Ten quantum particles joined as a tree with four leaves: bounds from springs

Ten distinguishable particles of mass 1 move in the three-dimensional continuum at zero total momentum. They are bonded along 1–2, 1–3, 2–7, 3–4, 3–6, 4–5, 7–8, 8–9, 8–10, and H = Σpᵢ²/2mᵢ + Σ_bonds v(r), with ħ = 1. Bound the ground-state energy E for v = √r and v = r.

Bounds are rounded outwards (lower ones down, upper ones up), and the constants in their formulas in the safe direction. Percentages come from the printed numbers.

If the kinetic energy is at least Σap², with each p conjugate to its bond, then E is at least the sum of the lowest levels e(a) of ap² + v. The naive split divides each particle's 1/2m equally among its bonds. Any springs kr²/2 on the bonds give a split that wastes nothing: if their ground state has ⟨r²⟩ = (3/2)D on a bond, then a = kD²/2 and p = Σₗ⟨rₗ·r⟩pₗ/⟨r²⟩ (optimized Hall–Post). In the tables D, a and e are rounded down in turn, and sums count each bond of a row. For k = 1 the normal modes' z = ω² solve (z − 1)(z³ − 7z² + 13z − 5)(z⁵ − 10z⁴ + 34z³ − 46z² + 22z − 2) = 0, and are 0.117, 0.519, 0.759, 1, 1.67, 2.31, 3.08, 4.17, 4.37, so Σω = ΣD ≈ 11.63.
bonds | naive a | D | a
1–2 | 1/4 + 1/4 = 1/2 | 1.273359 | 0.810721
1–3 | 1/4 + 1/6 = 5/12 | 1.242086 | 0.771388
2–7 | 1/4 + 1/4 = 1/2 | 1.274825 | 0.812589
3–4 | 1/6 + 1/4 = 5/12 | 1.257625 | 0.790810
3–6 | 1/6 + 1/2 = 2/3 | 1.325435 | 0.878388
4–5 | 1/4 + 1/2 = 3/4 | 1.355455 | 0.918629
7–8 | 1/4 + 1/6 = 5/12 | 1.249204 | 0.780255
8–9, 8–10 | 1/6 + 1/2 = 2/3 | 1.328265 | 0.882143

For v = √r, scaling gives e(a) ≥ 1.83339 a^(1/5). The best springs obey k ∝ 1/D^(3/4), solved by iteration (0.1 s) and rounded.
bond | naive e | e at k = 1 | tuned k | D | a | e
1–2 | 1.596 | 1.75804 | 0.97 | 1.29163 | 0.80912 | 1.75734
1–3 | 1.538 | 1.74064 | 1 | 1.24540 | 0.77551 | 1.74249
2–7 | 1.596 | 1.75885 | 0.97 | 1.29358 | 0.81157 | 1.75840
3–4 | 1.538 | 1.74932 | 0.99 | 1.26763 | 0.79540 | 1.75134
3–6 | 1.690 | 1.78645 | 0.93 | 1.37145 | 0.87460 | 1.78491
4–5 | 1.730 | 1.80253 | 0.91 | 1.41787 | 0.91471 | 1.80099
7–8 | 1.538 | 1.74462 | 0.99 | 1.25909 | 0.78472 | 1.74661
8–9 (×2) | 1.690 | 1.78798 | 0.93 | 1.37582 | 0.88018 | 1.78718
Summing over bonds gives E ≥ 14.606 (naive), 15.91641 (k = 1) and 15.91644 (tuned k). Parabolas α + 0.156 kr²/2 that touch v lie above it, so envelope theory gives Σα + (3/2)Σω ≤ 10.099 + 17.069 × √0.156, and E ≤ 16.841. A Gaussian with variances sD has ⟨H⟩ ≤ 4.2673/s + 11.900 s^(1/4), so E ≤ 15.988 at s = 1.33. Write it as exp(−ρ²/4s). Any function of this hyperradius ρ sees at most −0.63220∇² + 5.2571 √ρ in 27 dimensions, the operator that reproduces those terms, so E ≤ 15.979. On a tree, a product of two-body ground states has no cross terms, so E ≤ 9 e(1) ≤ 16.501, as e(1) ≤ 1.8334.
Thus 15.91644 ≤ E ≤ 15.979. Relative to the best upper bound, the three splits fall short by 8.6%, 0.39% and 0.39%, and the envelope misses by 5.4%. Tuning the springs closes under 1% of the gap left at k = 1.

For v = r, scaling gives e(a) ≥ 2.3381 a^(1/3). The best springs obey k ∝ 1/√D, solved by iteration (0.1 s) and rounded.
bond | naive e | e at k = 1 | tuned k | D | a | e
1–2 | 1.855 | 2.18015 | 0.98 | 1.285408 | 0.809614 | 2.17915
1–3 | 1.746 | 2.14430 | 1 | 1.244196 | 0.774011 | 2.14673
2–7 | 1.855 | 2.18182 | 0.98 | 1.286948 | 0.811555 | 2.18089
3–4 | 1.746 | 2.16215 | 0.99 | 1.265637 | 0.792909 | 2.16406
3–6 | 2.042 | 2.23919 | 0.96 | 1.351227 | 0.876390 | 2.23749
4–5 | 2.124 | 2.27287 | 0.95 | 1.389217 | 0.916713 | 2.27129
7–8 | 1.746 | 2.15249 | 1 | 1.251856 | 0.783571 | 2.15553
8–9 (×2) | 2.042 | 2.24238 | 0.96 | 1.354694 | 0.880894 | 2.24132
Summing over bonds gives E ≥ 17.198 (naive), 19.81773 (k = 1) and 19.81778 (tuned k). Parabolas α + 0.659 kr²/2 that touch v lie above it, so envelope theory gives Σα + (3/2)Σω ≤ 7.002 + 17.232 × √0.659, and E ≤ 20.991. A Gaussian with variances sD has ⟨H⟩ ≤ 4.3080/s + 16.431 √s, so E ≤ 19.875 at s = 0.65. Functions of its hyperradius see at most −0.63823∇² + 3.1916 ρ in 27 dimensions, so E ≤ 19.867. On a tree, a product of two-body ground states has no cross terms, so E ≤ 9 e(1) ≤ 21.043, as e(1) ≤ 2.33811.
Thus 19.81778 ≤ E ≤ 19.867. Relative to the best upper bound, the three splits fall short by 13%, 0.25% and 0.25%, and the envelope misses by 5.7%. Tuning the springs closes under 1% of the gap left at k = 1.